Li₂He⁷⁺ as an isosceles triangle with an apex of 120°: a lower bound from the local energy of a combination of Slater functions

An electron moves around these fixed nuclei, with positions (x, y, z) in bohr:
  1: charge 2 at (−0.61, 0, 0)
  2: charge 3 at (0.09, 1.21, 0)
  3: charge 3 at (0.09, −1.21, 0)
E is the ground-state energy. In atomic units, without the constant repulsion between the nuclei, H = −∇²/2 + V, where V is the sum over the nuclei of −(charge)/(distance from the nucleus). Write Δ for ∇².
A variational calculation with many Gaussians gives E ≈ −7.392 (computed). The task is to prove a lower bound without a basis set.

Terms that are alike share a coefficient, and are written as sums:
  Σ is over all the nuclei
  Σ_A is over nucleus 1
  Σ_B is over nuclei 2 and 3
  Σ_K is over the pairs (1, 2) and (1, 3), 1.4 apart
  Σ_L is over the pair (2, 3), 2.4 apart
  Σ_T is over the triple (1, 2, 3)
Inside a sum, a, b and d are the electron's distances from the first, second and third nucleus. So |∇a| = 1 and Δa = 2/a, and c = ∇a·∇b is the cosine of the angle between the directions to the two nuclei. Also r² = x² + y² + z².

For a positive function P, which may have cusps but no kink across a surface, the local energy of φ = P is
  W = Hφ/φ = V − ΔP/(2P).
For any state ψ, integration by parts gives ⟨ψ|H − W|ψ⟩ = ∫|∇ψ − ψ∇φ/φ|²/2 ≥ 0, so E ≥ inf W (Barta's inequality). If P is a linear combination of fixed functions, W ≥ a given bound is one linear constraint on the coefficients for each point, so the best bound comes from linear programs, and needs no integrals. Only a few constraints are active. Adding a multiple of f to P changes W at the rate ((V − W)f − Δf/2)/P. The sum of these rates, weighted by the active constraints' Lagrange multipliers, is the rate at which the best bound starts to change, so it gives the coefficient's sign. The exception is an f that outgrows P far away, as a negative coefficient would then make P negative. Limits are for ε → 0⁺. Where W diverges, the constraint is that its leading coefficient is not negative, and the rates are those of that coefficient. The rates use the printed coefficients. Multipliers and optimized values are only computed. The multipliers add up to 1, apart from those where W diverges, and negligible ones are left out. “Proved” means that P > 0 and W ≥ the bound were verified for all configurations by interval arithmetic on boxes, with 1/r as a coordinate far away, and with each pole bounded through its coefficient. Proved bounds are rounded down, and the gaps and their percentages come from the bounds and E as printed.

Far away, W tends to −k²/2 if P falls off as exp(−kr), so the bound can only approach E if k ≤ √(−2E) ≈ 3.84. Start with equal orbitals on all the nuclei, P = Σ(exp(−3.2a)). At a nucleus, W has a pole with coefficient 3.2/P minus the charge. For one nucleus of each kind:
  nucleus 1: P ≈ 1.023, coefficient 1.128
  nucleus 2: P ≈ 1.012, coefficient 0.162
No pole is negative, and E ≥ −9.5 is proved, which leaves a gap of 2.1 to the computed E. W is lowest at (−0.14, 0.58, 0), 0.67 from nucleus 2, which is constraint (1).

Each new term comes from a scan of simple ones, with exponents and constants sized from the variational calculation. Every candidate in turn is added, with all the coefficients roughly optimized, and is set aside if that fails or makes them very large. One of the rest is picked by how close its bound comes to the computed E, with a penalty for a long formula. The other candidates shown are sampled afterwards, favouring those that gain, but leaving out any that beat it or nearly tie. Pairs of the candidates shown are tried too, though some may be skipped. A pair is kept only if it looks clearly better than those tried that include the term picked and have no tiny coefficient. The search also tries dropping a term that it added earlier. These tries are reported only when they are adopted.

Round 1. About 80 candidates are tried for a term βf, including these:
  f = Σ_K((b − a) exp(−3.2b)), Δf = Σ_K((−2/a + 2/b − 12.8 + 6.4a/b − 10.24a + 10.24b + 6.4c) exp(−3.2b)).
  f = Σ_L(exp(−1.6a − 1.6b)/(a + b)), Δf = Σ_L((−3.2/(a(a + b)) − 3.2/(b(a + b)) + 5.12(1 + c)/(a + b) − 2/(a(a + b)²) − 2/(b(a + b)²) + 6.4(1 + c)/(a + b)² + 4(1 + c)/(a + b)³) exp(−1.6a − 1.6b)).
  f = z² exp(−3.2√(0.5 + r²))/(0.5 + r²), Δf = (2/(0.5 + r²) − 22.4z²/((0.5 + r²)√(0.5 + r²)) − 14z²/(0.5 + r²)² + 10.24r²z²/(0.5 + r²)² + 16r²z²/((0.5 + r²)²√(0.5 + r²)) + 8r²z²/(0.5 + r²)³) exp(−3.2√(0.5 + r²)).
  f = Σ_K(exp(−1.6a − 1.6b)), Δf = Σ_K((−3.2/a − 3.2/b + 5.12(1 + c)) exp(−1.6a − 1.6b)).
  f = Σ_L(ab exp(−1.6a − 1.6b)), Δf = Σ_L((2a/b + 2b/a − 3.2a(2 + c) − 3.2b(2 + c) + 2c + 5.12ab(1 + c)) exp(−1.6a − 1.6b)). It outgrows P far away, so β ≥ 0.
  f = Σ_A(a³ exp(−3.2a)), Δf = Σ_A((12a − 25.6a² + 10.24a³) exp(−3.2a)). It outgrows P far away, so β ≥ 0.
With all the coefficients optimized again:
  f | rate at (1) | best β | bound
  Σ_K((b − a) exp(−3.2b)) | 3.3 | 0.13 | −9.02
  Σ_L(exp(−1.6a − 1.6b)/(a + b)) | 0.15 | 19 | −8.42
  z² exp(−3.2√(0.5 + r²))/(0.5 + r²) | −0.29 | −0.19 | −9.37
  Σ_K(exp(−1.6a − 1.6b)) | 2.4 | 1.1 | −8.21
  Σ_L(ab exp(−1.6a − 1.6b)) | 0.23 | 2.9 | −9.07
  Σ_A(a³ exp(−3.2a)) | 0.34 | 1.4 | −9.13
Keep Σ_K(exp(−1.6a − 1.6b)), so that P = Σ(exp(−3.2a)) + β Σ_K(exp(−1.6a − 1.6b)).
With β = 1.05, E ≥ −8.22 is proved, which leaves a gap of 0.83.
At the optimum, the active constraints are:
  (1) (0.38, 0, 0), 0.99 from nucleus 1: multiplier 1
  (2) (0.09 + ε, 1.21, 0), on nucleus 2: the coefficient of 1/ε in W, multiplier 3.3

Round 2. About 80 candidates are tried for a term γf, including these:
  f = Σ_L(exp(−3.2b)/(2 + a) + exp(−3.2a)/(2 + b)), Δf = Σ_L((−6.4/(a(2 + b)) + 10.24/(2 + b) − 2/(b(2 + b)²) + 6.4c/(2 + b)² + 2/(2 + b)³) exp(−3.2a) + (−6.4/(b(2 + a)) + 10.24/(2 + a) − 2/(a(2 + a)²) + 6.4c/(2 + a)² + 2/(2 + a)³) exp(−3.2b)).
  f = Σ_L((a − b) exp(−3.2a) + (b − a) exp(−3.2b)), Δf = Σ_L((2/a − 2/b − 12.8 + 6.4b/a + 10.24a − 10.24b + 6.4c) exp(−3.2a) + (−2/a + 2/b − 12.8 + 6.4a/b − 10.24a + 10.24b + 6.4c) exp(−3.2b)).
  f = y² exp(−3.2√(0.5 + r²))/(0.5 + r²), Δf = (2/(0.5 + r²) − 22.4y²/((0.5 + r²)√(0.5 + r²)) − 14y²/(0.5 + r²)² + 10.24r²y²/(0.5 + r²)² + 16r²y²/((0.5 + r²)²√(0.5 + r²)) + 8r²y²/(0.5 + r²)³) exp(−3.2√(0.5 + r²)).
  f = r² exp(−3.2√(0.2 + r²)), Δf = (6 + 10.24r⁴/(0.2 + r²) + 3.2r⁴/((0.2 + r²)√(0.2 + r²)) − 22.4r²/√(0.2 + r²)) exp(−3.2√(0.2 + r²)). It outgrows P far away, so γ ≥ 0.
  f = Σ_L(exp(−3.2b)/(0.5 + a) + exp(−3.2a)/(0.5 + b)), Δf = Σ_L((−6.4/(a(0.5 + b)) + 10.24/(0.5 + b) − 2/(b(0.5 + b)²) + 6.4c/(0.5 + b)² + 2/(0.5 + b)³) exp(−3.2a) + (−6.4/(b(0.5 + a)) + 10.24/(0.5 + a) − 2/(a(0.5 + a)²) + 6.4c/(0.5 + a)² + 2/(0.5 + a)³) exp(−3.2b)).
  f = Σ_T(exp(−1.1a − 1.1b − 1.1d)).
With all the coefficients optimized again:
  f | rates at (1), (2) | weighted sum | best γ | bound
  Σ_L(exp(−3.2b)/(2 + a) + exp(−3.2a)/(2 + b)) | −0.012, 0.040 | 0.12 | 29 | −7.79
  Σ_L((a − b) exp(−3.2a) + (b − a) exp(−3.2b)) | 1.6, −1.3 | −2.7 | −0.071 | −8.09
  y² exp(−3.2√(0.5 + r²))/(0.5 + r²) | −0.86, −0.022 | −0.93 | −0.045 | −8.18
  r² exp(−3.2√(0.2 + r²)) | −0.58, −0.063 | −0.79 | no gain (meaning under about 1% of what is left to gain)
  Σ_L(exp(−3.2b)/(0.5 + a) + exp(−3.2a)/(0.5 + b)) | 0.091, 0.060 | 0.29 | 5.1 | −7.80
  Σ_T(exp(−1.1a − 1.1b − 1.1d)) | 0.46, −0.025 | 0.38 | 0.63 | −8.02
Keep Σ_L(exp(−3.2b)/(2 + a) + exp(−3.2a)/(2 + b)), so that P = Σ(exp(−3.2a)) + β Σ_K(exp(−1.6a − 1.6b)) + γ Σ_L(exp(−3.2b)/(2 + a) + exp(−3.2a)/(2 + b)).
With γ = 29 and β = 7.4, E ≥ −7.8 is proved, which leaves a gap of 0.41.
At the optimum, the active constraints are:
  (1) (0.35, 0, 0), 0.96 from nucleus 1: multiplier 0.65
  (2) (0.07, 1.38, 0), 0.17 from nucleus 2: multiplier 0.32
  (3) (−0.82, 0, 0), 0.21 from nucleus 1: multiplier 0.03

Round 3. So far k = 3.2. Try other values in P = Σ(exp(−ka)) + β Σ_K(exp(−0.5ka − 0.5kb)) + γ Σ_L(exp(−kb)/(2 + a) + exp(−ka)/(2 + b)), optimizing the coefficients for each:
  k = 2.7: −38.14
  k = 3: −9.24
  k = 3.2: −7.79
  k = 3.3: set aside (meaning that the optimization failed, or made a coefficient far larger)
  k = 3.6: −8.37
  k = 3.8: −8.81
So k stays at 3.2.

Round 4. About 80 candidates are tried for a term δf, including these:
  f = Σ_T(exp(−1.1a − 1.1b − 1.1d)).
  f = Σ_K((b − a) exp(−3.2b)).
  f = Σ_A(a² exp(−6a)), Δf = Σ_A((6 − 36a + 36a²) exp(−6a)).
  f = Σ_L((a − b)² exp(−1.6a − 1.6b)), Δf = Σ_L((4(a − b)/a − 3.2(a − b)²/a − 4(a − b)/b − 3.2(a − b)²/b + 4(1 − c) + 5.12(1 + c)(a − b)²) exp(−1.6a − 1.6b)).
  f = Σ_K((a + b)² exp(−1.6a − 1.6b)), Δf = Σ_K((4(a + b)/a − 3.2(a + b)²/a + 4(a + b)/b − 3.2(a + b)²/b + 4(1 + c) − 12.8(1 + c)(a + b) + 5.12(1 + c)(a + b)²) exp(−1.6a − 1.6b)). It outgrows P far away, so δ ≥ 0.
  f = Σ_K(exp(−1.6a − 1.6b)/(a + b)), Δf = Σ_K((−3.2/(a(a + b)) − 3.2/(b(a + b)) + 5.12(1 + c)/(a + b) − 2/(a(a + b)²) − 2/(b(a + b)²) + 6.4(1 + c)/(a + b)² + 4(1 + c)/(a + b)³) exp(−1.6a − 1.6b)).
With all the coefficients optimized again:
  f | rates at (1), (2), (3) | weighted sum | best δ | bound
  Σ_T(exp(−1.1a − 1.1b − 1.1d)) | 0.068, −0.018, −0.034 | 0.037 | 3.5 | −7.61
  Σ_K((b − a) exp(−3.2b)) | 0.10, −0.80, −0.059 | −0.19 | −0.60 | −7.73
  Σ_A(a² exp(−6a)) | −0.0055, −0.00097, −0.047 | −0.0053 | no gain
  Σ_L((a − b)² exp(−1.6a − 1.6b)) | −0.084, −0.042, −0.013 | −0.068 | −3.3 | −7.59
  Σ_K((a + b)² exp(−1.6a − 1.6b)) | 0.68, −0.40, −0.60 | 0.30 | 0.16 | −7.77
  Σ_K(exp(−1.6a − 1.6b)/(a + b)) | −0.022, −0.061, −0.093 | −0.037 | −2.5 | −7.68
Keep Σ_L((a − b)² exp(−1.6a − 1.6b)), so that P = Σ(exp(−3.2a)) + β Σ_K(exp(−1.6a − 1.6b)) + γ Σ_L(exp(−3.2b)/(2 + a) + exp(−3.2a)/(2 + b)) + δ Σ_L((a − b)² exp(−1.6a − 1.6b)).
With δ = −3, γ = 20 and β = 4.7, E ≥ −7.6 is proved, which leaves a gap of 0.21.
At the optimum, the active constraints are:
  (1) (−0.22, 1.42, 0), 0.37 from nucleus 2: multiplier 0.63
  (2) (0.35, 0.74, 0.52), 0.75 from nucleus 2: multiplier 0.27
  (3) (−0.2, 0, 0.42), 0.59 from nucleus 1: multiplier 0.1

Round 5. About 80 candidates are tried for a term ηf, including these:
  f = x exp(−3.2√(0.5 + r²))/(0.5 + r²), Δf = (−16x/((0.5 + r²)√(0.5 + r²)) − 10x/(0.5 + r²)² + 10.24r²x/(0.5 + r²)² + 16r²x/((0.5 + r²)²√(0.5 + r²)) + 8r²x/(0.5 + r²)³) exp(−3.2√(0.5 + r²)).
  f = z² exp(−3.2√(0.5 + r²))/(0.5 + r²).
  f = Σ_B(a exp(−3.2a)), Δf = Σ_B((2/a − 12.8 + 10.24a) exp(−3.2a)). It outgrows P far away, so η ≥ 0.
  f = Σ_K(exp(−3a − 3b)), Δf = Σ_K((−6/a − 6/b + 18 + 18c) exp(−3a − 3b)).
With all the coefficients optimized again:
  f | rates at (1), (2), (3) | weighted sum | best η | bound
  x exp(−3.2√(0.5 + r²))/(0.5 + r²) | 0.0016, 0.0090, −0.23 | −0.020 | no gain
  z² exp(−3.2√(0.5 + r²))/(0.5 + r²) | −0.0013, 0.0090, 0.22 | 0.024 | no gain
  Σ_B(a exp(−3.2a)) | 0.12, 0.21, −0.059 | 0.13 | 0.43 | −7.567
  Σ_K(exp(−3a − 3b)) | −0.011, −0.011, −0.022 | −0.012 | −4.7 | −7.559
Keep Σ_K(exp(−3a − 3b)), so that P = Σ(exp(−3.2a)) + β Σ_K(exp(−1.6a − 1.6b)) + γ Σ_L(exp(−3.2b)/(2 + a) + exp(−3.2a)/(2 + b)) + δ Σ_L((a − b)² exp(−1.6a − 1.6b)) + η Σ_K(exp(−3a − 3b)).
With η = −5, δ = −3, γ = 23 and β = 5.5, E ≥ −7.562 is proved, which leaves a gap of 0.17.

In all, P = Σ(exp(−3.2a)) + 5.5 Σ_K(exp(−1.6a − 1.6b)) + 23 Σ_L(exp(−3.2b)/(2 + a) + exp(−3.2a)/(2 + b)) − 3 Σ_L((a − b)² exp(−1.6a − 1.6b)) − 5 Σ_K(exp(−3a − 3b))
gives E ≥ −7.562. The gap is 2.3% of the binding energy, −E.